A Robin wall in a linear-plus-cubic potential

(a) A particle on x > 0, with ψ′(0) = (1/4)ψ(0), has H = −d²/dx² + V with V = 4x³ + 4x (ħ²/2m = 1). Enclose its lowest energy E₀.
(b) A particle on x > 0, with ψ′(0) = (1/2)ψ(0), has H = −d²/dx² + V with V = 4x³ + 4x (ħ²/2m = 1). Enclose its lowest energy E₀.
(c) A particle on x > 0, with ψ′(0) = (3/2)ψ(0), has H = −d²/dx² + V with V = 4x³ + 4x (ħ²/2m = 1). Enclose its lowest energy E₀.

Bounds are rounded outwards (lower ones down, upper ones up). Gaps and percentages come from the rounded numbers as printed.

(a) The energy is ∫(ψ′² + Vψ²) + (1/4)ψ(0)². Completing the square with any W gives ∫((ψ′ + Wψ)² + Uψ²), with U = V + W′ − W², plus a boundary term. The boundary term is (W(0) + 1/4)ψ(0)², so W(0) = −1/4 gives E₀ ≥ inf U.

With W = ax − 1/4, inf U is largest near a = 3.07. For W = 3x − 1/4, U = 4x³ + 4x + 3 − (9x² − 3x/2 + 1/16), and
  U − 47/16 = 4x³ − 9x² + 11x/2 = 4x(x − 9/8)² + 7x/16 ≥ 0
so E₀ ≥ 47/16 > 2.937.

With W = ax/(x + 2) − 1/4, inf U is largest near a = 6.97. For W = 7x/(x + 2) − 1/4, U = 4x³ + 4x + 14/(x + 2)² − (27x − 2)²/(16(x + 2)²), and
  (x + 2)²(U − 17/5) = 4x⁵ + 16x⁴ + 20x³ − 2637x²/80 + 183x/20 + 3/20 = (x − 1/2)²(4x³ + 20x² + 39x + 3/5) + 7x²/16 ≥ 0
so E₀ ≥ 17/5 = 3.4.

Upper bound. In this form of the energy a trial state needs no condition at 0. Take ψ = (1 + 4x)φ with φ = e^(−3x), so that ψ′/φ = 1 − 12x. Averaging over the normalized φ², ⟨xⁿ⁺¹⟩/⟨xⁿ⟩ = (n + 1)/6, so ⟨x⟩ = 1/6, ⟨x²⟩ = 1/18, ⟨x³⟩ = 1/36, ⟨x⁴⟩ = 1/54 and ⟨x⁵⟩ = 5/324. Then
  norm = ⟨16x² + 8x + 1⟩ = 8/9 + 4/3 + 1 = 29/9
  kinetic = ⟨144x² − 24x + 1⟩ = 8 − 4 + 1 = 5
  potential = ⟨64x⁵ + 32x⁴ + 68x³ + 32x² + 4x⟩ = 80/81 + 16/27 + 17/9 + 16/9 + 2/3 = 479/81
Also ψ(0)²/∫φ² = 6, so E₀ ≤ (5 + 479/81 + 3/2)/(29/9) = 2011/522 < 3.853.

Take ψ = (1 + 4x + 10x²)φ with φ = e^(−4x), so that ψ′/φ = 4x − 40x². Averaging over the normalized φ², ⟨xⁿ⁺¹⟩/⟨xⁿ⟩ = (n + 1)/8, so ⟨x⟩ = 1/8, ⟨x²⟩ = 1/32, ⟨x³⟩ = 3/256, ⟨x⁴⟩ = 3/512, ⟨x⁵⟩ = 15/4096, ⟨x⁶⟩ = 45/16384 and ⟨x⁷⟩ = 315/131072. Then
  norm = ⟨100x⁴ + 80x³ + 36x² + 8x + 1⟩ = 75/128 + 15/16 + 9/8 + 1 + 1 = 595/128
  kinetic = ⟨1600x⁴ − 320x³ + 16x²⟩ = 75/8 − 15/4 + 1/2 = 49/8
  potential = ⟨400x⁷ + 320x⁶ + 544x⁵ + 352x⁴ + 148x³ + 32x² + 4x⟩ = 7875/8192 + 225/256 + 255/128 + 33/16 + 111/64 + 1 + 1/2 = 74787/8192
Also ψ(0)²/∫φ² = 8, so E₀ ≤ (49/8 + 74787/8192 + 2)/(595/128) < 3.712.

So 3.400 ≤ E₀ ≤ 3.712, a gap of 8.5% of the zero-point energy. Numerically (uncertified) E₀ ≈ 3.6786. On the same scale the lower bounds 2.937 and 3.400 miss it by 20% and 7.6%, and the upper bounds 3.853 and 3.712 by 4.7% and 0.91%.

(b) The energy is ∫(ψ′² + Vψ²) + (1/2)ψ(0)². The boundary term is (W(0) + 1/2)ψ(0)², so W(0) = −1/2 gives E₀ ≥ inf U.

With W = ax − 1/2, inf U is largest near a = 3.29. For W = 13x/4 − 1/2, U = 4x³ + 4x + 13/4 − (169x²/16 − 13x/4 + 1/4), and
  U − 3 = 4x³ − 169x²/16 + 29x/4 = 4x(x − 4/3)² + 5x²/48 + 5x/36 ≥ 0
so E₀ ≥ 3.

With W = ax/(x + 2) − 1/2, inf U is largest near a = 8.08. For W = 8x/(x + 2) − 1/2, U = 4x³ + 4x + 16/(x + 2)² − (15x − 2)²/(4(x + 2)²), and
  (x + 2)²(U − 15/4) = 4x⁵ + 16x⁴ + 20x³ − 44x² + 16x = x(x − 1/2)²(4x² + 20x + 19) + 20x(x − 3/4)² ≥ 0
so E₀ ≥ 15/4 = 3.75.

Upper bound. Take ψ = (1 + 4x)φ with φ = e^(−3x), so that ψ′/φ = 1 − 12x. Averaging over the normalized φ², ⟨xⁿ⁺¹⟩/⟨xⁿ⟩ = (n + 1)/6, so ⟨x⟩ = 1/6, ⟨x²⟩ = 1/18, ⟨x³⟩ = 1/36, ⟨x⁴⟩ = 1/54 and ⟨x⁵⟩ = 5/324. Then
  norm = ⟨16x² + 8x + 1⟩ = 8/9 + 4/3 + 1 = 29/9
  kinetic = ⟨144x² − 24x + 1⟩ = 8 − 4 + 1 = 5
  potential = ⟨64x⁵ + 32x⁴ + 68x³ + 32x² + 4x⟩ = 80/81 + 16/27 + 17/9 + 16/9 + 2/3 = 479/81
Also ψ(0)²/∫φ² = 6, so E₀ ≤ (5 + 479/81 + 3)/(29/9) = 1127/261 < 4.32.

Take ψ = (1 + 4x + 12x²)φ with φ = e^(−4x), so that ψ′/φ = 8x − 48x². Averaging over the normalized φ², ⟨xⁿ⁺¹⟩/⟨xⁿ⟩ = (n + 1)/8, so ⟨x⟩ = 1/8, ⟨x²⟩ = 1/32, ⟨x³⟩ = 3/256, ⟨x⁴⟩ = 3/512, ⟨x⁵⟩ = 15/4096, ⟨x⁶⟩ = 45/16384 and ⟨x⁷⟩ = 315/131072. Then
  norm = ⟨144x⁴ + 96x³ + 40x² + 8x + 1⟩ = 27/32 + 9/8 + 5/4 + 1 + 1 = 167/32
  kinetic = ⟨2304x⁴ − 768x³ + 64x²⟩ = 27/2 − 9 + 2 = 13/2
  potential = ⟨576x⁷ + 384x⁶ + 736x⁵ + 416x⁴ + 164x³ + 32x² + 4x⟩ = 2835/2048 + 135/128 + 345/128 + 39/16 + 123/64 + 1 + 1/2 = 22515/2048
Also ψ(0)²/∫φ² = 8, so E₀ ≤ (13/2 + 22515/2048 + 4)/(167/32) = 44019/10688 < 4.12.

So 3.75 ≤ E₀ ≤ 4.12, a gap of 9.1% of the zero-point energy. Numerically (uncertified) E₀ ≈ 4.078. On the same scale the lower bounds 3.00 and 3.75 miss it by 26% and 8.0%, and the upper bounds 4.32 and 4.12 by 5.9% and 1.0%.

(c) The energy is ∫(ψ′² + Vψ²) + (3/2)ψ(0)². The boundary term is (W(0) + 3/2)ψ(0)², so W(0) = −3/2 gives E₀ ≥ inf U.

With W = ax − 3/2, inf U is largest near a = 4.00. For W = 4x − 3/2, U = 4x³ + 4x + 4 − (16x² − 12x + 9/4), and
  U − 7/4 = 4x³ − 16x² + 16x = 4x(x − 2)² ≥ 0
so E₀ ≥ 7/4 = 1.75.

With W = ax/(x + 2) − 3/2, inf U is largest near a = 12.3. For W = 12x/(x + 2) − 3/2, U = 4x³ + 4x + 24/(x + 2)² − 9(7x − 2)²/(4(x + 2)²), and
  (x + 2)²(U − 15/4) = 4x⁵ + 16x⁴ + 20x³ − 98x² + 64x = x(x − 1)²(4x² + 24x + 64) + 6x² ≥ 0
so E₀ ≥ 15/4 = 3.75.

Upper bound. Take ψ = (1 + 6x)φ with φ = e^(−3x), so that ψ′/φ = 3 − 18x. Averaging over the normalized φ², ⟨xⁿ⁺¹⟩/⟨xⁿ⟩ = (n + 1)/6, so ⟨x⟩ = 1/6, ⟨x²⟩ = 1/18, ⟨x³⟩ = 1/36, ⟨x⁴⟩ = 1/54 and ⟨x⁵⟩ = 5/324. Then
  norm = ⟨36x² + 12x + 1⟩ = 2 + 2 + 1 = 5
  kinetic = ⟨324x² − 108x + 9⟩ = 18 − 18 + 9 = 9
  potential = ⟨144x⁵ + 48x⁴ + 148x³ + 48x² + 4x⟩ = 20/9 + 8/9 + 37/9 + 8/3 + 2/3 = 95/9
Also ψ(0)²/∫φ² = 6, so E₀ ≤ (9 + 95/9 + 9)/5 = 257/45 < 5.72.

So 3.75 ≤ E₀ ≤ 5.72, a gap of 37% of the zero-point energy. Numerically (uncertified) E₀ ≈ 5.282. On the same scale the lower bounds 1.75 and 3.75 miss it by 67% and 29%, and the upper by 8.3%.